Classical spins with Dzyaloshinskii–Moriya terms on the pyrochlore lattice, with J₁, D₁, J₂ and J₃

The infinite pyrochlore lattice has sites (0,0,0), (1,1,0), (1,0,1), (0,1,1), repeated with periods (2,2,0), (2,0,2) and (0,2,2), with metric R² = x² + y² + z². Each site has a classical unit vector S in three dimensions, and each pair of class 1 has the energy J₁ S·S′ + D₁ n·(S×S′), each pair of class 2 has the energy J₂ S·S′ and each pair of class 3 has the energy J₃ S·S′. For the separation (x, y, z) from S to S′, n is the shortest integer vector along it.

class | R² | example | pairs per site
1 | 2 | (0,0,0) to (1,1,0) | 3
2 | 6 | (0,0,0) to (2,−1,1) | 6
3 | 8 | (0,0,0) to (−2,2,0), no site at its midpoint | 3

Bound the ground-state energy per site, E₀, for (J₁, D₁, J₂, J₃) = (−1, −5, −1, 1), (2, 2, −1, −2), (−1, 2, −3, −2) and (−4, 1, 1, 1).

Decimal bounds are rounded outwards (lower ones down, upper ones up). Gaps come from the printed bounds.

The Luttinger–Tisza method relaxes |S| = 1 on every site to ⟨|S|²⟩ = 1 on average. The energy is then a quadratic form in Fourier modes, so E₀ ≥ min λ(k), where λ is the lowest eigenvalue of Λ = ½ Σ M e^(ik·r), summed over the separations r from one sublattice to another, with M the matrix of a bond S·MS′. Here k·r = ux + vy + wz, and the sublattices are those of (0,0,0), (0,1,1), (1,0,1) and (1,1,0). The nonzero upper entries are
Λ(1x,1x) = Λ(1y,1y) = Λ(1z,1z) = J₃(cos(2u−2w) + cos(2u−2v) + cos(2v−2w))
Λ(1x,2x) = Λ(1y,2y) = Λ(1z,2z) = J₁ cos(v+w) + J₂(cos(2u+v−w) + cos(2u−v+w))
Λ(1x,2y) = Λ(1z,2x) = D₁ i sin(v+w)
Λ(1x,2z) = Λ(1y,2x) = −D₁ i sin(v+w)
Λ(1x,3x) = Λ(1y,3y) = Λ(1z,3z) = J₁ cos(u+w) + J₂(cos(u+2v−w) + cos(u−2v−w))
Λ(1x,3y) = Λ(1y,3z) = D₁ i sin(u+w)
Λ(1x,4x) = Λ(1y,4y) = Λ(1z,4z) = J₁ cos(u+v) + J₂(cos(u−v+2w) + cos(u−v−2w))
Λ(1x,4z) = Λ(1z,4y) = −D₁ i sin(u+v)
Λ(1y,3x) = Λ(1z,3y) = −D₁ i sin(u+w)
Λ(1y,4z) = Λ(1z,4x) = D₁ i sin(u+v)
Λ(2x,2x) = Λ(2y,2y) = Λ(2z,2z) = J₃(cos(2u+2v) + cos(2u+2w) + cos(2v−2w))
Λ(2x,3x) = Λ(2y,3y) = Λ(2z,3z) = J₁ cos(u−v) + J₂(cos(u+v+2w) + cos(u+v−2w))
Λ(2x,3z) = Λ(2y,3z) = D₁ i sin(u−v)
Λ(2x,4x) = Λ(2y,4y) = Λ(2z,4z) = J₁ cos(u−w) + J₂(cos(u+2v+w) + cos(u−2v+w))
Λ(2x,4y) = Λ(2z,4y) = −D₁ i sin(u−w)
Λ(2y,4x) = Λ(2y,4z) = D₁ i sin(u−w)
Λ(2z,3x) = Λ(2z,3y) = −D₁ i sin(u−v)
Λ(3x,3x) = Λ(3y,3y) = Λ(3z,3z) = J₃(cos(2u+2v) + cos(2u−2w) + cos(2v+2w))
Λ(3x,4x) = Λ(3y,4y) = Λ(3z,4z) = J₁ cos(v−w) + J₂(cos(2u+v+w) + cos(2u−v−w))
Λ(3x,4y) = Λ(3x,4z) = −D₁ i sin(v−w)
Λ(3y,4x) = Λ(3z,4x) = D₁ i sin(v−w)
Λ(4x,4x) = Λ(4y,4y) = Λ(4z,4z) = J₃(cos(2u+2w) + cos(2u−2v) + cos(2v+2w))

Symmetric points of the zone, with some exact eigenvalues, are:
k₁ = (0°, 0°, 0°): 3J₃ − J₁ − 2J₂ (×9), 3J₁ + 6J₂ + 3J₃ (×3)
k₂ = (90°, 0°, 0°): J₁ − 2D₁ − 2J₂ − J₃, J₁ + 2D₁ − 2J₂ − J₃, 2J₂ − J₁ − J₃ (×2), and eight more
k₃ = (90°, 45°, 0°)
k₄ = (45°, 45°, 45°): −J₁ − J₃ (×3), 2J₁ − J₃, and eight more

For (−1, −5, −1, 1), the largest singular value of M is √51 in class 1, 1 in class 2 and 1 in class 3, so term by term E₀ ≥ −3·√51 − 6·1 − 3·1 ≥ −30.43.
In floating point, λ = −6, −14.1240, −12.6868, −11.2851 at the symmetric points. The least found is −14.1240, at k₂. A grid of N steps along each reciprocal period misses at most B(2π/N)²/8, where B sums bounds on Λ's second derivatives in those phases. With B = 87/4, the grids N = 8, 64, 8192 (refined only where needed, in interval arithmetic) each have the least λ = −14.1240, and so prove E₀ ≥ −15.9, −14.151, −14.1241, in 9 s.
Noncoplanar spins, optimized in the 8-site cell with periods (2,0,2), (2,0,−2), (0,4,0) (directions not listed), have energies per site, coupling by coupling, of (−0.4923, −13.6163, 0.9846, −1) and E ≤ −14.1240. So −14.1241 ≤ E₀ ≤ −14.1240. Relative to the size of the upper bound, the gaps were 115% (terms) and 0.00071% (Luttinger–Tisza, all from the grid and rounding).

For (2, 2, −1, −2), the largest singular value of M is √12 in class 1, 1 in class 2 and 2 in class 3, so term by term E₀ ≥ −3·√12 − 6·1 − 3·2 ≥ −22.40.
Here λ = −6, −3.4641, −3.2603, −7.6890 at the symmetric points. The least found is −7.6953, at k = (43.3°, 43.3°, 37.3°). With B = 24, the grids N = 8, 64, 128 have the least λ = −7.6890, −7.6952, −7.6952, and so prove E₀ ≥ −9.6, −7.725, −7.7025, in 20 s. The eigenvector there would need |S|² = (3.417, 0.135, 0.135, 0.313) on the sublattices.
Noncoplanar spins, optimized in the 32-site cell with periods (4,4,0), (4,0,4), (0,4,4) (directions not listed), have energies (0.09203, −2.70347, 0, −4.94319) and E ≤ −7.5546. So −7.7025 ≤ E₀ ≤ −7.5546. The gaps were 197% (terms) and 2.0% (Luttinger–Tisza).

For (−1, 2, −3, −2), the largest singular value of M is 3 in class 1, 3 in class 2 and 2 in class 3, so term by term E₀ ≥ −3·3 − 6·3 − 3·2 = −33.
Here λ = −27, −4.1231, −4.0199, −8.2855 at the symmetric points. The least found is −27.1500, at k = (2.5°, 2.5°, 2.5°). With B = 153/4, the grids N = 8, 64, 8192 have the least λ = −27, −27.1489, −27.14996, and so prove E₀ ≥ −30.0, −27.195, −27.1500, in 60 s.
Parallel spins along (0,0,−1) have energies (−3, 0, −18, −6) and E = −27. Coplanar spins at azimuth k·r + φ on the site at r (one φ for each sublattice), with k = (0°, 0°, −4.2°), φ = (0°, 0°, 0°, 0°), all at polar angle 90° (as whenever none is given), turning right-handedly about (0,0,1) and averaged over a common phase, have energies (−2.99463, −0.29295, −17.90341, −5.95709) and E ≤ −27.1480. So −27.1500 ≤ E₀ ≤ −27.1480. The gaps were 22% (terms) and 0.0074% (Luttinger–Tisza).

For (−4, 1, 1, 1), the largest singular value of M is √18 in class 1, 1 in class 2 and 1 in class 3, so term by term E₀ ≥ −3·√18 − 6·1 − 3·1 ≥ −21.73.
Here λ = −3, −9.1414, −9.0724, −9.3266 at the symmetric points. The least found is −9.9354, at k = (69.5°, 45°, 20.5°). With B = 18, the grids N = 8, 64 have the least λ = −9.9285, −9.9350, and so prove E₀ ≥ −11.4, −9.957, in 20 s. The eigenvector there would need |S|² in about the ratio 0.06 : 0.82 : 1 : 0.82 on the sublattices.
Coplanar spins with k = (90°, 12.8°, 90°), φ = (0°, 180°, 180°, 180°), turning right-handedly about (0,1,0) and averaged over a common phase, have energies (−5.77239, −1.95030, −0.91747, −0.80367) and E ≤ −9.4438. So −9.957 ≤ E₀ ≤ −9.4438. The gaps were 130% (terms) and 5.4% (Luttinger–Tisza).